Pairing of 30 active spin-½ fermions in an evenly spaced ladder of 10-fold levels: quasi-spin bounds

The model keeps seven levels at ε = 0, 1, 2, 3, 4, 5, 6 (in model units), with room for Ω = 5, 5, 5, 5, 5, 5, 5 time-reversed pairs. All 30 spin-½ fermions are paired (seniority 0). With p_j pairs in level j, and S₊ = Σ S_j₊ creating a pair in any state,
H = 2 p₂ + 4 p₃ + 6 p₄ + 8 p₅ + 10 p₆ + 12 p₇ − G S₊S₋, G = 0.8.
Bound the lowest energy E in this sector.

Bounds are rounded outwards (lower ones down, upper ones up), and the terms that go into them to the safe side. Gaps come from the printed numbers, unless stated otherwise.

The levels are quasi-spins 5/2, 5/2, 5/2, 5/2, 5/2, 5/2, 5/2, with S_j₊S_j₋ = p_j(Ω_j − p_j + 1). The Fermi sea p = (5, 5, 5, 0, 0, 0, 0) gives E ≤ 30 − 0.8·(5·1 + 5·1 + 5·1) = 18. The total quasi-spin is ≤ 35/2, so its Casimir gives S₊S₋ ≤ 15·21 = 315 and E ≥ 30 − 0.8·315 = −222. The state φ that attains 315 fills each level to 3/7, and has energy (3/7)·210 − 252 ≤ −162.0.

Pair vibrations (RPA). Close the lowest three levels, with 15 pairs and energy 30. Let b = S_j₋/√Ω_j above and S_j₊/√Ω_j below. Then b†b is at most the number of excitations and [b, b†] ≤ 1, so Bogoliubov's sum of squares for true bosons, if stable, still bounds H from below. Give the bosons the coupling 0.062, and bound the other 0.738 of G by the Casimir. The modes solve
5/z + 5/(z − 2) + 5/(z − 4) + 5/(6 − z) + 5/(8 − z) + 5/(10 − z) + 5/(12 − z) = 1/0.062.
At z = 4.91 the left side is at most 1.019 + 1.719 + 5.495 + 4.588 + 1.619 + 0.983 + 0.706 < 1/0.062, so this chemical potential is stable, and the roots below that are ≤ 0.28, 2.37 and 4.91. Their shifts from the closed levels give the zero-point energy, so E ≥ 30 − (0.28 − 0) − (2.37 − 2) − (4.91 − 4) − 0.738·315 ≥ −204.1.

Schur complement. The state φ draws 15 of 35 places without replacement, so its energy variance is (15·20/34)·[1820/35 − (210/35)²] ≤ 141.18. Orthogonal to φ the quasi-spin is ≤ 33/2, so S₊S₋ ≤ 14·20 and H ≥ 30 − 0.8·280 = −194. The lower root of (−162 − E)(−194 − E) = 141.18 gives E ≥ −198.0.

Two-level pieces. Write H as a sum of six pieces, each with one step of the spectrum and a share of G, so that E is at least the sum of their minima. With q pairs above level k, a piece is tridiagonal in q, for two quasi-spins that Perron–Frobenius makes maximal.
k | piece | quasi-spins | q | lowest ≥
1 | 2 q − 0.112 S₊S₋ | 5/2, 15 | 10 to 15 | −10.69
2 | 2 q − 0.144 S₊S₋ | 5, 25/2 | 5 to 15 | −25.39
3 | 2 q − 0.16 S₊S₋ | 15/2, 10 | 0 to 15 | −34.82
4 | 2 q − 0.152 S₊S₋ | 10, 15/2 | 0 to 15 | −36.64
5 | 2 q − 0.136 S₊S₋ | 25/2, 5 | 0 to 10 | −35.73
6 | 2 q − 0.096 S₊S₋ | 15, 5/2 | 0 to 5 | −27.11
Piece 1 has diagonal (−4.08, −3.536, −2.544, −1.104, 0.784, 3.12) and off-diagonal −0.112·(√1100, √1824, √2106, √1904, √1200). Shifted by 10.69, its pivots are 6.61, 5.07, 3.63, 2.31, 1.13, 0.46 > 0.
Piece 6 has diagonal (−23.04, −21.328, −19.232, −16.752, −13.888, −10.64) and off-diagonal −0.096·(√1200, √1904, √2106, √1824, √1100). Shifted by 27.11, its pivots are 4.07, 3.06, 2.15, 1.34, 0.687, 1.7 > 0.
Summing all six, E ≥ −170.38.

Barta. No off-diagonal element of H is positive, so E is at least the least local energy Hψ/ψ of any ψ > 0. With the amplitude Π x_j^p_j on each placement of the 15 pairs, Hψ/ψ = Σ 2ε_j p_j − G[15 + (Σ p_j/x_j)(Σ (Ω_j − p_j) x_j)]. For x = 1, 0.933, 0.862, 0.796, 0.747, 0.701, 0.658, the five lowest of the 20,993 fillings p and the highest are
(0, 0, 0, 0, 5, 5, 5): 150 − 0.8·(15 + 21.4249·17.955) ≥ −169.75
(0, 0, 0, 1, 4, 5, 5): 148 − 0.8·(15 + 21.3425·17.906) ≥ −169.73
(0, 0, 0, 5, 5, 5, 0): 120 − 0.8·(15 + 20.1076·17.265) ≥ −169.73
(0, 0, 0, 2, 3, 5, 5): 146 − 0.8·(15 + 21.2601·17.857) ≥ −169.72
(0, 0, 0, 5, 0, 5, 5): 140 − 0.8·(15 + 21.0129·17.71) ≥ −169.72
(3, 5, 0, 0, 0, 2, 5): 90 − 0.8·(15 + 18.811·16.128) ≥ −164.71
So E ≥ −169.75.

The projected BCS state (S₁₊ + 0.93 S₂₊ + 0.86 S₃₊ + 0.8 S₄₊ + 0.75 S₅₊ + 0.7 S₆₊ + 0.65 S₇₊)¹⁵|0⟩/15! has a squared norm of about 6832539, the t¹⁵ coefficient of (1 + t)⁵ (1 + 0.8649 t)⁵ (1 + 0.7396 t)⁵ (1 + 0.64 t)⁵ (1 + 0.5625 t)⁵ (1 + 0.49 t)⁵ (1 + 0.4225 t)⁵. It has ⟨p⟩ ≈ 2.69, 2.51, 2.30, 2.12, 1.96, 1.79, 1.62 and, from unrounded values, Σ 2ε_j⟨p_j⟩ ≤ 80.0479 and ⟨S₊S₋⟩ ≥ 308.8324, so E ≤ 80.0479 − 0.8·308.8324 ≤ −167.018. Barta's least and greatest local energies Hψ/ψ for a converged ψ > 0 (20,993 components, 0.9 s) give −167.022 ≤ E ≤ −167.021, with ⟨p⟩ ≈ 2.69, 2.50, 2.32, 2.13, 1.95, 1.78, 1.62. That upper bound is a gain of 185.021 on the sea, of which this projected state misses 0.0016%.

The column G = 0.8 gives the gap from each lower bound above to −167.021, as a share of that gain. The other two use their own gains, and retuned, unrounded bounds.
method | G = 0.2 | G = 0.8 | G = 3.2 | time
Casimir | 217% | 30% | 6.5% | <1 ms
bosons | 122% | 20% | 4.5% | 0.2 s
Schur | 193% | 17% | 0.15% | <1 ms
two-level pieces | 42% | 1.8% | 0.095% | 0.2 s
Barta | 33% | 1.5% | 0.075% | 0.2 s